The low levels of He₆H₁₂²³⁺ as an octahedron with a larger concentric cuboctahedron

Nuclei 1–6 (charge 2) are 0.64 from the origin along ±x, ±y and ±z; nuclei 7–18 (charge 1) are 0.96 from the origin along the permutations of (±1,±1,0). They are held fixed. An electron in ℝ³, at distances r₁, …, r₁₈ from them, has H = −½Δ − 2/r₁ − … − 2/r₆ − 1/r₇ − … − 1/r₁₈ in atomic units. Which levels lie below −16.82, and in what order?

Bounds are rounded outwards (lower ones down, upper ones up). Gaps come from the printed bounds.

The point group Oh makes the sites within {1–6} and {7–18} equivalent. Its 10 symmetry sectors are named here by a function that belongs to each, about the centroid, (s) being the invariant one; (x²−y²) is 2-fold, and (x,y,z), (xy) and (z(x²−y²)) are 3-fold. The second level of (s) is called 2(s). One s orbital on each of the 18 sites spans 2×(s), 2×(x,y,z), (xy), 2×(x²−y²) and (z(x²−y²)).

The table gives the distances Rᵢⱼ and, from their unrounded values, the potential of the other charges Zⱼ and ⟨H⟩ (rounded up) in each nucleus's own 1s orbital.
site | to 1–6 | to 7–18 | Σ Zⱼ/Rᵢⱼ | 1s energy
1 | 0.905 (×4), 1.28 | 0.680 (×4), 1.15 (×4), 1.48 (×4) | 22.4 | −22.6
7 | 0.680 (×2), 1.15 (×2), 1.48 (×2) | 0.96 (×4), 1.36 (×2), 1.66 (×4), 1.92 | 20.6 | −15.7

By Birman–Schwinger, the levels below −(5.8)²/2 are as many as the eigenvalues above 5.8 of Σ ZᵢPᵢₙ/n, where Zᵢ is site i's charge and Pᵢₙ projects on its shell n of Sturmians (hydrogen orbitals with exponent 5.8) in the inner product of −½Δ + 16.82. Past shell N, replacing 1/n by 0 can only lower that count, and by 1/(N+1) only raise it. The larger count is finite once 24/(N+1) < 5.8, from N = 4 on. Interval arithmetic gives these numbers of levels in each sector, and of states in all:
N | (s) | (x,y,z) | (xy) | (x²−y²) | others | states | time
2 | ≥0 | ≥0 | ≥0 | ≥0 | ≥0 | ≥0 | 6 ms
3 | ≥1 | ≥0 | ≥0 | ≥0 | ≥0 | ≥1 | 9 ms
4 | 1–3 | 1–3 | 0–1 | 0–2 | 0–1 | 4–22 | 40 ms
6 | 2 | 1 | 0–1 | 1 | 0 | 7–10 | 60 ms
8 | 2 | 1 | 1 | 1 | 0 | 10 | 0.2 s
So exactly 10 states, not counting spin, lie below −16.82.

Moving the exponent from 5.8 until a count changes encloses each level E.
level | N=4 (60 ms) | N=8 (0.2 s) | N=13 (1.5 s) | functions | last gap/(−E)
1(s) | [−27.9, −22.8] | [−27.078, −26.994] | [−27.057, −27.040] | 404 | 0.06%
2(s) | [−19.9, −11.8] | [−18.26, −18.15] | [−18.2450, −18.2375] | 404 | 0.04%
1(x,y,z) | [−24.8, −17.1] | [−23.21, −23.06] | [−23.169, −23.142] | 1013 | 0.1%
1(xy) | [−20.3, −10.9] | [−18.30, −18.16] | [−18.2738, −18.2646] | 919 | 0.05%
1(x²−y²) | [−22.8, −11.5] | [−19.77, −19.43] | [−19.687, −19.635] | 707 | 0.3%
Of 9 pairs of levels in different sectors, these columns order 1, 8 and 9. N = 13 proves 1(s) < 1(x,y,z) < 1(x²−y²) < 1(xy) < 2(s).

The first excitation, to 1(x,y,z), costs between 3.87 and 3.92.

With all lengths times 0.5, N = 13 gives 1(s) in [−48.852, −48.839], 1(x,y,z) in [−37.387, −37.371], 1(x²−y²) in [−26.933, −26.911], 1(xy) in [−25.9748, −25.9681] and 2(s) in [−27.0760, −27.0708]. So on the way 1(x²−y²) crosses 2(s) and 1(xy) crosses 2(s).